Adsorbed layer on the centred square lattice, with a hard core, V₂′, V₃, ε_A and ε_B

The infinite centred square lattice consists of the integer points (x, y), of type A where x + y is even and B where it is odd, with metric R² = x² + y². Each site has an occupation n = 0 or 1, and H = Σ V nᵢnⱼ, counting each pair once, with couplings labelled by symmetry class. No two particles may form a pair of class 1 or 2. A particle also costs ε_A on type A and ε_B on type B. The particles model adatoms on the top (A) and hollow (B) sites of an fcc(100) face, ignoring any lower symmetry of the substrate.

class | R² | example | pairs per site
1 | 1 | (0,0) to (1,0), A–B | 2
2 | 2 | (0,0) to (1,1), A–A | 1
2′ | 2 | (1,0) to (0,1), B–B | 1
3 | 4 | (0,0) to (2,0), A–A | 1

Bound the least energy per site E₀ at each coverage θ from 0 to close packing, for (V₂′, V₃, ε_A, ε_B) = (4, 1, 0, 4), (12, −4, 7, 0), (4, 1, 0, 1), (12, 3, 0, 8) and (8, 2, 0, 3).

With spatial averages θ = ⟨n⟩ and P = ⟨nᵢnⱼ⟩, the energy per site is E = V₂′P₂′ + V₃P₃ + (1/2)ε_A θ_A + (1/2)ε_B θ_B. An inequality that holds in every state of a small cluster can be averaged over all the cluster's symmetry images. That makes it a linear constraint on these moments in any configuration, periodic or not. Below, a, b, c, … are the values on a cluster's sites, in order, and brackets give the classes of their pairs. Coexisting domains of two structures attain the chord between their points (θ, E). Kanamori's method proves a chord to be E₀ by writing E minus the chord as a sum of nonnegative terms. Overall θ = (θ_A + θ_B)/2.

For (4, 1, 0, 4), E = 2θ_B + 4P₂′ + P₃. A search of periodic cells suggests these structures, with moments (θ_A, θ_B, P₂′, P₃):
I: the empty lattice; (0, 0, 0, 0); θ = 0, E = 0
II: particles only at (0,0), with periods (2,2), (2,−2) (8-site 2×2 cell); (1/4, 0, 0, 0); θ = 1/8, E = 0
III: particles only at (0,0), with periods (2,0), (0,2) (4-site √2×√2 cell); (1/2, 0, 0, 1/2); θ = 1/4, E = 1/2
IV: vacancies on type A and particles on type B; (0, 1, 1, 0); θ = 1/2, E = 6

Chord I–II is exact, as E = 2θ_B + 4P₂′ + P₃ ≥ 0.
On the square a (1,−1), b (0,0), c (2,0), d (1,1) [types AAAA; ab, ac, bd, cd excluded; ad, bc in class 3], the integer N = a+b+c+d has ⟨N⟩ = 4θ_A and ⟨N²⟩ = 4θ_A + 4P₃, so (N−1)(N−2) ≥ 0 gives L₁ = 1 − 4θ_A + 2P₃ ≥ 0.
Chord II–III is exact, as E − (4θ − 1/2) = (1/2)L₁ + 4P₂′ ≥ 0.
On the 4-site cluster a (0,0), b (1,0), c (2,0), d (1,1) [types ABAA; ab, ad, bc, bd, cd excluded; ac in 3], N = a+b+c+d has ⟨N⟩ = 3θ_A + θ_B and ⟨N²⟩ = 3θ_A + θ_B + 2P₃, so (N−1)(N−2) ≥ 0 gives L₂ = 1 − 3θ_A − θ_B + P₃ ≥ 0.
On the square a (0,0), b (1,0), c (0,1), d (1,1) [types ABBA; ab, ac, ad, bd, cd excluded; bc in 2′], N = a+b+c+d has ⟨N⟩ = 2θ_A + 2θ_B and ⟨N²⟩ = 2θ_A + 2θ_B + 2P₂′, so (N−1)(N−2) ≥ 0 gives L₃ = 1 − 2θ_A − 2θ_B + P₂′ ≥ 0.
Chord III–IV is exact, as E − (22θ − 5) = L₂ + 4L₃ ≥ 0.
Also 1/2 − θ = (1/4)L₃ + (1/4)(1 − P₂′), so IV is close-packed.

So at chemical potential μ the ground state has θ = 1/8 for 0 < μ < 4 and θ = 1/4 for 4 < μ < 22. A linear program at fixed θ also bounds E₀, starting from the range that the one-site moments leave each term alone (Fréchet's inequalities). The table gives its bound at the θ of II, III and IV as larger clusters are admitted, and the worst gap there, relative to |E| = 6 of IV.

θ | 1/8 | 1/4 | 1/2 | gap
each term alone (Fréchet) | 0 | 0 | 1 | 83%
plus L on ≤ 4 sites | 0 | 1/2 | 6 | 0

For (12, −4, 7, 0), E = (7/2)θ_A + 12P₂′ − 4P₃. The candidates are:
I: θ = 0, E = 0
III: θ = 1/4, E = −1/4
IV: θ = 1/2, E = 12

On (0,0), (2,0) [types AA; in class 3], L₄ = ⟨b(1−a)⟩ = θ_A − P₃ ≥ 0.
Chord I–III is exact, as E + θ = 4L₄ + (1/2)θ_B + 12P₂′ ≥ 0.
Chord III–IV is exact, as E − (49θ − 25/2) = (1/2)L₂ + 12L₃ + (9/2)L₄ ≥ 0.
So θ = 1/4 for −1 < μ < 49.

For (4, 1, 0, 1), E = (1/2)θ_B + 4P₂′ + P₃. The candidates are:
I: θ = 0, E = 0
II: θ = 1/8, E = 0
V: particles only where 2x + y ≡ 0 mod 5 (10-site √5×√5 cell); (1/5, 1/5, 0, 0); θ = 1/5, E = 1/10
VI: particles only at (1,0), with periods (2,0), (0,2) (4-site √2×√2 cell); (0, 1/2, 0, 0); θ = 1/4, E = 1/4
VII: particles only at (0,0), (2,1), (−1,2), (1,2), (1,4), with periods (3,3), (3,−3) (18-site 3×3 cell); (1/9, 4/9, 1/9, 0); θ = 5/18, E = 2/3
VIII: particles only at (0,0), (2,1), (1,2), (3,2), (2,3), with periods (4,0), (0,4) (16-site 2√2×2√2 cell); (1/8, 1/2, 1/4, 0); θ = 5/16, E = 5/4
IV: θ = 1/2, E = 9/2

Chord I–II is exact, as E = (1/2)θ_B + 4P₂′ + P₃ ≥ 0.
On the centred square a (1,−1), b (0,0), c (1,0), d (2,0), e (1,1) [types AABAA; ab, ac, ad, bc, be, cd, ce, de excluded; ae, bd in 3], N = a+b+c+d+e has ⟨N⟩ = 4θ_A + θ_B and ⟨N²⟩ = 4θ_A + θ_B + 4P₃, so (N−1)(N−2) ≥ 0 gives L₅ = 1 − 4θ_A − θ_B + 2P₃ ≥ 0.
Chord II–V is exact, as E − ((4/3)θ − 1/6) = (1/6)L₅ + 4P₂′ + (2/3)P₃ ≥ 0.
On a (0,0), b (1,0), c (2,0), d (0,1), e (1,1), f (2,1), g (1,2) [types ABABABB], add these lines, whose means follow the arrows:
  −(a + c + e) → −3θ_A
  g − (b + d + f) → −2θ_B
  bd + bf → 2P₂′
  2ac → 2P₃
  df − bg → 0, in a further class 3′, with R² = 4
  af + cd − (ag + cg) → 0, in a further class 4, with R² = 5
Over 27 allowed states the least sum is −1, so L₆ = 1 − 3θ_A − 2θ_B + 2P₂′ + 2P₃ ≥ 0.
Chord V–VI is exact, as E − (3θ − 1/2) = (1/2)L₆ + 3P₂′ ≥ 0.
Chord VI–VII is exact, as E − (15θ − 7/2) = 3L₃ + (1/2)L₆ ≥ 0.
On a (0,−1), b (1,−1), c (2,−1), d (0,0), e (1,0), f (2,0), g (−1,1), k (0,1), l (1,1), m (2,1), o (3,1), p (0,2), r (1,2), s (2,2) [types BABABAABABAABA], add:
  −2(p + s) − 4b − 5(d + f) − 6l → −24θ_A
  −2(a + c + k + m + r) − 4e → −14θ_B
  2(ae + ce) + ek + em + kr + mr → 8P₂′
  3(dp + fs) + 2(bl + df + gl + lo) → 14P₃
  2ac − 2km → 0, in class 3′
  2(af + cd) + bk + bm + dr + fr − (dm + fk + ks + mp) − 2(ag + co) → 0, in class 4
Over 294 allowed states the least sum is −8, so L₇ = 4 − 12θ_A − 7θ_B + 4P₂′ + 7P₃ ≥ 0.
Chord VII–VIII is exact, as E − ((84/5)θ − 4) = (18/5)L₃ + (1/10)L₇ + (3/10)P₃ ≥ 0.
Chord VIII–IV is exact, as E − ((52/3)θ − 25/6) = 4L₃ + (1/6)L₅ + (2/3)P₃ ≥ 0.
So θ = 1/8 for 0 < μ < 4/3, θ = 1/5 for 4/3 < μ < 3, θ = 1/4 for 3 < μ < 15, θ = 5/18 for 15 < μ < 84/5 and θ = 5/16 for 84/5 < μ < 52/3.

For (12, 3, 0, 8), E = 4θ_B + 12P₂′ + 3P₃. The candidates are:
I: θ = 0, E = 0
II: θ = 1/8, E = 0
V: θ = 1/5, E = 4/5
IX: particles only where 2x + y ≡ 0 mod 4 (8-site cell); (1/4, 1/4, 0, 1/8); θ = 1/4, E = 11/8
VIII: θ = 5/16, E = 5
IV: θ = 1/2, E = 16

Chord I–II is exact, as E = 4θ_B + 12P₂′ + 3P₃ ≥ 0.
Chord II–V is exact, as E − ((32/3)θ − 4/3) = (4/3)L₅ + 12P₂′ + (1/3)P₃ ≥ 0.
Chord V–IX is exact, as E − ((23/2)θ − 3/2) = (5/4)L₅ + (1/4)L₆ + (23/2)P₂′ ≥ 0.
On a (0,−2), b (2,−2), c (−1,−1), d (0,−1), e (1,−1), f (2,−1), g (3,−1), k (0,0), l (1,0), m (2,0), o (−1,1), p (0,1), r (1,1), s (2,1), t (3,1), u (0,2), v (2,2) [types AAABABAABAABABAAA], add:
  −(a + b + c + g + o + t + u + v) − 4(e + k + m + r) → −24θ_A
  −2(d + f + p + s) − 6l → −14θ_B
  2(dl + fl + lp + ls) → 8P₂′
  2(ak + bm + ce + eg + ku + mv + or + rt) − (ab + co + gt + uv) → 12P₃
  al + bl + cl + gl + lo + lt + lu + lv − (af + bd + cp + do + ft + gs + pv + su) → 0, in class 4
Over 800 allowed states the least sum is −8, so L₈ = 4 − 12θ_A − 7θ_B + 4P₂′ + 6P₃ ≥ 0.
Chord IX–VIII is exact, as E − (58θ − 105/8) = (23/2)L₃ + (9/8)L₅ + (1/8)L₈ ≥ 0.
Chord VIII–IV is exact, as E − ((176/3)θ − 40/3) = 12L₃ + (4/3)L₅ + (1/3)P₃ ≥ 0.
So θ = 1/8 for 0 < μ < 32/3, θ = 1/5 for 32/3 < μ < 23/2, θ = 1/4 for 23/2 < μ < 58 and θ = 5/16 for 58 < μ < 176/3.

For (8, 2, 0, 3), E = (3/2)θ_B + 8P₂′ + 2P₃. The candidates are:
I: θ = 0, E = 0
II: θ = 1/8, E = 0
V: θ = 1/5, E = 3/10
IX: θ = 1/4, E = 5/8
VII: θ = 5/18, E = 14/9
VIII: θ = 5/16, E = 11/4
IV: θ = 1/2, E = 19/2

Chord I–II is exact, as E = (3/2)θ_B + 8P₂′ + 2P₃ ≥ 0.
Chord II–V is exact, as E − (4θ − 1/2) = (1/2)L₅ + 8P₂′ + P₃ ≥ 0.
Chord V–IX is exact, as E − ((13/2)θ − 1) = (1/4)L₅ + (3/4)L₆ + (13/2)P₂′ ≥ 0.
Chord IX–VII is exact, as E − ((67/2)θ − 31/4) = (13/2)L₃ + (1/4)L₆ + (1/4)L₈ ≥ 0.
Chord VII–VIII is exact, as E − ((172/5)θ − 8) = (34/5)L₃ + (3/10)L₈ + (1/5)P₃ ≥ 0.
Chord VIII–IV is exact, as E − (36θ − 17/2) = 8L₃ + (1/2)L₅ + P₃ ≥ 0.
So θ = 1/8 for 0 < μ < 4, θ = 1/5 for 4 < μ < 13/2, θ = 1/4 for 13/2 < μ < 67/2, θ = 5/18 for 67/2 < μ < 172/5 and θ = 5/16 for 172/5 < μ < 36.

The searches whose results were kept took 0.5 s, with candidate clusters and inequalities already listed.